Barta's bound for the Heisenberg model on a 20-site fragment of the honeycomb lattice

For 20 spins 1/2, H = Σ Sᵢ·Sⱼ over 24 bonds: 1–2, 1–5, 2–6, 3–4, 3–7, 4–8, 5–9, 6–7, 6–10, 7–11, 8–12, 9–10, 9–13, 10–14, 11–12, 11–15, 13–16, 14–15, 14–17, 15–18, 16–17, 17–19, 18–20, 19–20. Bound the lowest energy E with total Sᶻ = 0, and the step from E to the lowest energy with Sᶻ = 1.

Bounds are rounded outwards (lower ones down, upper ones up) unless marked “about”. Errors and the step's range come from the printed bounds.

Rotating the sublattice {1,3,6,8,9,11,14,16,18,19} by π about z (Marshall) makes every exchange element −1/2, so E ≥ min Hψ/ψ for any ψ > 0 on the 184,756 configurations with 10 spins down. By Lieb–Mattis the ground state has spin (10 − 10)/2 = 0, so E is its energy. If a counts antiparallel bonds, ψ = 1 has Hψ/ψ = 6 − a. As a is at most 24 and averages 24×2×10×10/(20×19) = 240/19, −18 ≤ E ≤ −6.631.

Take ψ = tᵃ with t = 1.38. Exchanging an antiparallel bond's spins adds −½t^(the change in a) to the diagonal energy. The worst configuration at 12 of the 21 values of a:
a | configurations | down spins of the worst | Hψ/ψ
24 | 2 | {1,3,6,8,9,11,14,16,18,19} | −6 − ½(8t⁻² + 8t⁻³ + 8t⁻⁴) ≥ −10.726
21 | 56 | {1,6,7,8,9,11,14,16,18,19} | −4.5 − ½(t³ + 1 + 2t⁻¹ + 8t⁻² + 5t⁻³ + 4t⁻⁴) ≥ −10.642
20 | 294 | {1,3,6,8,9,10,11,16,18,19} | −4 − ½(t⁴ + 6t⁻¹ + 10t⁻² + 2t⁻³ + t⁻⁴) ≥ −11.132
19 | 836 | {1,4,6,7,9,12,14,16,17,18} | −3.5 − ½(t³ + 4 + 4t⁻¹ + 7t⁻² + 2t⁻³ + t⁻⁴) ≥ −10.620
17 | 5944 | {1,6…11,16,18,19} | −2.5 − ½(t⁴ + t³ + t + 2 + 6t⁻¹ + 6t⁻²) ≥ −11.067
15 | 19,028 | {2,4,5,7,11,13,14,15,17,19} | −1.5 − ½(t⁴ + 2t³ + t² + t + 2 + 4t⁻¹ + 4t⁻²) ≥ −11.084
13 | 29,548 | {2,4,5,9,11,12,13,15,18,19} | −0.5 − ½(3t⁴ + t² + 2t + 4 + 3t⁻²) ≥ −11.060
11 | 24,576 | {1,3,5,7,8,11,14,15,16,17} | 0.5 − ½(2t⁴ + 3t³ + 2t² + t + 1 + 2t⁻²) ≥ −10.689
9 | 10,304 | {1,3,4,5,7,11,14,15,16,17} | 1.5 − ½(2t⁴ + 4t³ + 3t²) ≥ −10.240
7 | 1812 | {1,4,5,8…12,14,15} | 2.5 − ½(3t⁴ + 2t³ + 2t²) ≥ −7.473
5 | 116 | {3,4,5,7,8,9,11,12,13,16} | 3.5 − ½(3t⁴ + t³ + t²) ≥ −4.207
3 | 4 | {1…8,11,12} | 4.5 − ½(2t⁴ + t³) ≥ −0.441
The other values of a give at least −11.096, so E ≥ −11.132. Raising t worsens the row a = 15, and lowering it a = 20. Numerically, those values of a hold 6.0% and 13% of the true state's weight.

For comparison, H is the sum of the stars of 2 and 3 bonds around {1,3,6,8,9,11,14,16,18,19}, with the minima −(2 + 2)/4 and −(3 + 2)/4, so E ≥ −6×1 − 4×1.25 = −11.

The eigenvector certifies −9.82567 ≤ E ≤ −9.82566. Barta's and Rayleigh's bounds, each optimized, with parameters counted after symmetry and errors relative to that upper end:
  tᵃ (1 parameter, 0.4 s): −11.128 (13%) and −9.325 (5.1%)
  a factor per bond (14 parameters, 0.7 s): −10.712 (9.0%) and −9.439 (3.9%)
  + pairs at distance 2 (32 parameters, 2 s): −10.544 (7.3%) and −9.598 (2.3%)
  + all pairs (90 parameters, 15 s): −10.209 (3.9%) and −9.772 (0.55%)
Rayleigh's best t is about 1.583, and at its unrounded value Barta's bound is about −16.5.

With 9 spins down, such functions give [−9.94, −9.436]. So by them alone the singlet–triplet gap lies between −9.94 + 9.772 = −0.168 and −9.436 + 10.209 = 0.773, which doesn't even show its sign. That sector's eigenvector certifies [−9.47338, −9.47337], and the two eigenvectors narrow the difference to [0.35228, 0.3523].